Ground-state bootstrap of a double well coupled to two harmonic modes

On the whole of ℝ³, with ħ = 1, H = 0.5p_x² + 0.5p_y² + 0.25p_z² + V and
  V = (x² − 1)² − x + 0.5(y − x)² + 2z² + 3x²z².
Bound the ground energy E₀ on both sides.

Bounds, including derived ones, are rounded outwards (lower ones down, upper ones up). Widths, growth factors and percentages come from the printed numbers, and keep two significant digits.

Expanded, V = x⁴ + 3x²z² − 1.5x² − xy + 0.5y² + 2z² − x + 1. The ground state is invariant under z → −z. The partial derivatives of V are
  V_x = 4x³ + 6xz² − 3x − y − 1
  V_y = −x + y
  V_z = 6x²z + 4z
Stationarity, ⟨[H, O]⟩ = 0, gives
  O = xp_x: ⟨p_x²⟩ = 4⟨x⁴⟩ + 6⟨x²z²⟩ − 3⟨x²⟩ − ⟨xy⟩ − ⟨x⟩
  O = yp_y: ⟨p_y²⟩ = −⟨xy⟩ + ⟨y²⟩
  O = zp_z: ⟨p_z²⟩ = 12⟨x²z²⟩ + 8⟨z²⟩
  O = p_x: 4⟨x³⟩ + 6⟨xz²⟩ − 3⟨x⟩ − ⟨y⟩ − 1 = 0
  O = p_y: −⟨x⟩ + ⟨y⟩ = 0
So E₀ = ⟨ε⟩, with ε = 3x⁴ + 9x²z² − 3x² − 2xy + y² + 4z² − 1.5x + 1.

Every state has ⟨O†O⟩ ≥ 0, and the ground state also has ⟨O†[H, O]⟩ ≥ 0, as O cannot lower its energy. For O = ∂_x + W, with a polynomial W, these are ⟨P⟩ ≥ 0 and ⟨N⟩ ≥ 0, where
  P = xV_x + W² − W_x, N = ½V_xx − 2WV_x + 0.5W_x² + 0.5W_y² + 0.25W_z², and likewise in the other variables, with their own ⟨p²⟩ from above as the first term of P.

From below:
  O = ∂_x − 0.9 + 0.7x − 0.5y + 0.8x²: P₁ = 4.64x⁴ + 6x²z² + 1.12x³ − 0.8x²y − 3.95x² − 1.7xy + 0.25y² − 3.86x + 0.9y + 0.11
  O = ∂_y − 0.6 − 0.7x + 0.8y + 0.6x²: P₂ = 0.36x⁴ − 0.84x³ + 0.96x²y − 0.23x² − 2.12xy + 1.64y² + 0.84x − 0.96y − 0.44
  O = ∂_z + 2.7z + 0.4xz: P₃ = 12.16x²z² + 2.16xz² + 15.29z² − 0.4x − 2.7
  ε − 0.5P₁ − 0.5P₂ − 0.25P₃ = 0.5x⁴ + 2.96x²z² − 0.14x³ − 0.08x²y − 0.54xz² − 0.91x² − 0.09xy + 0.055y² + 0.1775z² + 0.11x + 0.03y + 1.84
This equals 1.26 + Σ vᵀGv, where the positive pivots of G's Gaussian elimination show that it is a sum of squares:
  v = (y, x², x, 1), G = [0.055, −0.04, −0.045, 0.015; −0.04, 0.5, −0.07, −0.5; −0.045, −0.07, 0.09, 0.055; 0.015, −0.5, 0.055, 0.58], pivots ≈ 0.055, 0.47, 0.031, 0.017
  v = (xz, z), G = [2.96, −0.27; −0.27, 0.1775], pivots ≈ 3.0, 0.15
Hence E₀ ≥ 1.26.

Give weight 1 to x and z and weight 2 to y and each momentum. Both conditions, for all O up to a total weight, and stationarity, for products of two such O, form a semidefinite program in the moments. Its least and greatest ⟨H⟩ bound E₀, and its duals are checked exactly. The width between the bounds is relative to the zero-point energy, E₀ − min V ≈ 3.04.

constraints | free moments | lower | upper | width | seconds
⟨V⟩ with position moments only | 13 | −1.0562 | none | — | 0.04
weight 2, without ⟨O†[H, O]⟩ ≥ 0 | 11 | 1.43 | none | — | 0.05
weight 2 (10 operators) | 14 | 1.43 | 3.09 | 0.55 | 0.07
weight 3 (22 operators) | 39 | 1.967 | 2.11 | 0.047 | 0.2
weight 4 (49 operators) | 78 | 1.986645 | 1.98679 | 4.8×10⁻⁵ | 2
weight 5 (91 operators) | 163 | 1.98667180 | 1.9866734 | 5.3×10⁻⁷ | 21
weight 6 (168 operators) | 268 | 1.98667227 | 1.98667229 | 6.6×10⁻⁹ | 200

Trial states give E₀ ≤ 2.045 (Hartree product) and E₀ ≤ 1.98667229 (24 oscillator states a variable). The bootstrap's upper bound passes the first at weight 4.

With constraints left out at weight 4, each bound's distance from the opposite end of the best interval, [1.98667227, 1.98667229], grows by the factor in brackets:

restriction | lower | upper
no O above weight 2 mixes three variables | 1.986636 (×1.3) | 1.98684 (×1.4)
⟨O†[H, O]⟩ ≥ 0 only to weight 3, stationarity kept | 1.976 (×390) | 2.091 (×890)
⟨O†O⟩ only to weight 3 | 1.98616 (×19) | 2.009 (×190)
no O of weight 4 acts on x | 1.972 (×540) | 2.058 (×610)
no O of weight 4 acts on z | 1.9852 (×54) | 1.9931 (×55)

The same constraints bound other means. The further columns are uncertified.

mean of | certified at weight 4 | a loose optimum at weight 2, without ⟨O†[H, O]⟩ ≥ 0 | Hartree product state
x | [0.70866, 0.70923] | 0.11 | 0.74
y | [0.70866, 0.70923] | 0.11 | 0.74
x² | [0.76091, 0.76117] | 1.02 | 0.77
y² | [1.06893, 1.06938] | 1.13 | 1.05
z² | [0.12615, 0.12621] | 0.18 | 0.12
xy | [0.59770, 0.59809] | 0.73 | 0.55
y²z² | [0.12934, 0.12942] | not fixed | 0.13
x²z² | [0.08440, 0.08448] | 0.0021 | 0.093
x⁴ | [1.06477, 1.06529] | 1.08 | 1.07

O = z − 0.2xz − 0.1yz + 0.04z³ has zero mean, ⟨O[H, O]⟩ ≤ 0.1694 and ⟨O²⟩ ≥ 0.0872, so E₁ − E₀ ≤ 1.943 (diagonalization gives 0.828). The variance of y is at least 0.565, so the dipole sum rule makes its polarizability at least 4 × 0.565² ≥ 1.276. A Gaussian with variances 0.19, 0.5 and 0.12, centred at (0.76, 0.76, 0), gives E₀ ≤ 2.096, above the best upper bound by 3.6% of the zero-point energy.